The size of the ground state of a potential that changes its power, from energies alone

In the continuum in three dimensions, H = −∇² + V(r) (ħ = 1, mass ½), with V(r) = 0.5(1 + r²)^(1/4). Without its wavefunction, bound the ground state's kinetic energy ⟨T⟩, ⟨r²⟩, ⟨1/r⟩, the probability P of r < 2.5, and the polarizability α, defined by the second-order shift −½αF² under a potential Fz. Each gap is relative to the middle of its interval.

Bounds are rounded outwards (lower ones down, upper ones up), and the least transition energy Δ is rounded down. Gaps and other percentages come from the printed numbers.

Validated node counts give 1.086346 < E < 1.0863461 for the ground state, and put the lowest p level above 1.3371084. So every dipole transition costs at least Δ = 0.250762. The Thomas–Reiche–Kuhn sum Σ(Eₙ − E)|⟨n|z|0⟩|² = 1 then gives ⟨r²⟩ ≤ 3/Δ ≤ 11.964 and ⟨T⟩ ≥ 3Δ/4 ≥ 0.18807 (Bertlmann–Martin).

For any f, the ground-state energy E(δ) of H + δf is concave in δ, with slope ⟨f⟩ at 0. So ⟨f⟩ lies between (E(δ) − E)/δ and (E − E(−δ))/δ, which need only lower bounds on E(±δ) and the upper bound on E. A numerical wavefunction was used to choose the size of δ, but any δ gives valid bounds.

For f = T, which changes the mass:
δ | E(δ) above | lower | E(−δ) above | upper | gap
0.1 | 1.10510 | 0.187 | 1.06612 | 0.203 | 8.2%
0.02 | 1.0902062 | 0.1930 | 1.0824274 | 0.1960 | 1.5%
0.004 | 1.0871226 | 0.19412 | 1.0855670 | 0.19478 | 0.34%

For f = r², H − δf is unbounded below, which gives no upper bound:
δ | E(δ) above | lower
0.002 | 1.108926 | 11.28
0.0004 | 1.0910238 | 11.69
0.00008 | 1.0872888 | 11.783

For f = 1/r:
δ | E(δ) above | lower | E(−δ) above | upper | gap
0.05 | 1.107130 | 0.415 | 1.065060 | 0.426 | 2.6%
0.01 | 1.0905425 | 0.4196 | 1.0821294 | 0.4217 | 0.50%
0.002 | 1.0871869 | 0.42040 | 1.0855043 | 0.42090 | 0.12%

For P, f is 1 inside r = 2.5 and 0 outside:
δ | E(δ) above | lower | E(−δ) above | upper | gap
0.05 | 1.104178 | 0.356 | 1.067067 | 0.386 | 8.1%
0.01 | 1.0900273 | 0.3681 | 1.0826068 | 0.3740 | 1.6%
0.002 | 1.0870869 | 0.3704 | 1.0856028 | 0.3717 | 0.35%

From ⟨T⟩ ≤ 0.19478, Heisenberg's inequality gives ⟨r²⟩ ≥ 2.25/⟨T⟩ ≥ 11.551, and its Coulomb version gives ⟨1/r⟩ ≤ √⟨T⟩ ≤ 0.44134. The first is exact for a Gaussian and the second for an exponential. At the uncertified true values, ⟨T⟩ ≈ 0.19445, ⟨r²⟩ ≈ 11.808 and ⟨1/r⟩ ≈ 0.42065, these two inequalities miss by 2.0% and 4.8%, while the sum rule misses ⟨r²⟩ by 1.3% and ⟨T⟩ by 3.3%.

Altogether 11.783 ≤ ⟨r²⟩ ≤ 11.964. Since α = 2Σ|⟨n|z|0⟩|²/(Eₙ − E), Cauchy–Schwarz with the sum rule gives α ≥ ⟨r²⟩²/4.5 ≥ 30.85 (Kirkwood), and replacing each denominator by Δ gives α ≤ 2⟨r²⟩/(3Δ) ≤ 31.81.

The same steps for other parameters, each with its own small δ:
- V = 4(1 + r²)^(1/4) has Δ = 1.1337 and 0.8502 ≤ ⟨T⟩ ≤ 0.8673, so 2.594 ≤ ⟨r²⟩ ≤ 2.647, which miss the uncertified 2.6274 by 1.3% and 0.75%. Concavity gives ⟨r²⟩ ≥ 2.621, so 1.52 ≤ α ≤ 1.56.
- V = 30(1 + r²)^(1/4) has Δ = 4.1853 and 3.138 ≤ ⟨T⟩ ≤ 3.164, so 0.7111 ≤ ⟨r²⟩ ≤ 0.7168, which miss the uncertified 0.71507 by 0.56% and 0.24%. Concavity gives ⟨r²⟩ ≥ 0.7140, so 0.113 ≤ α ≤ 0.115.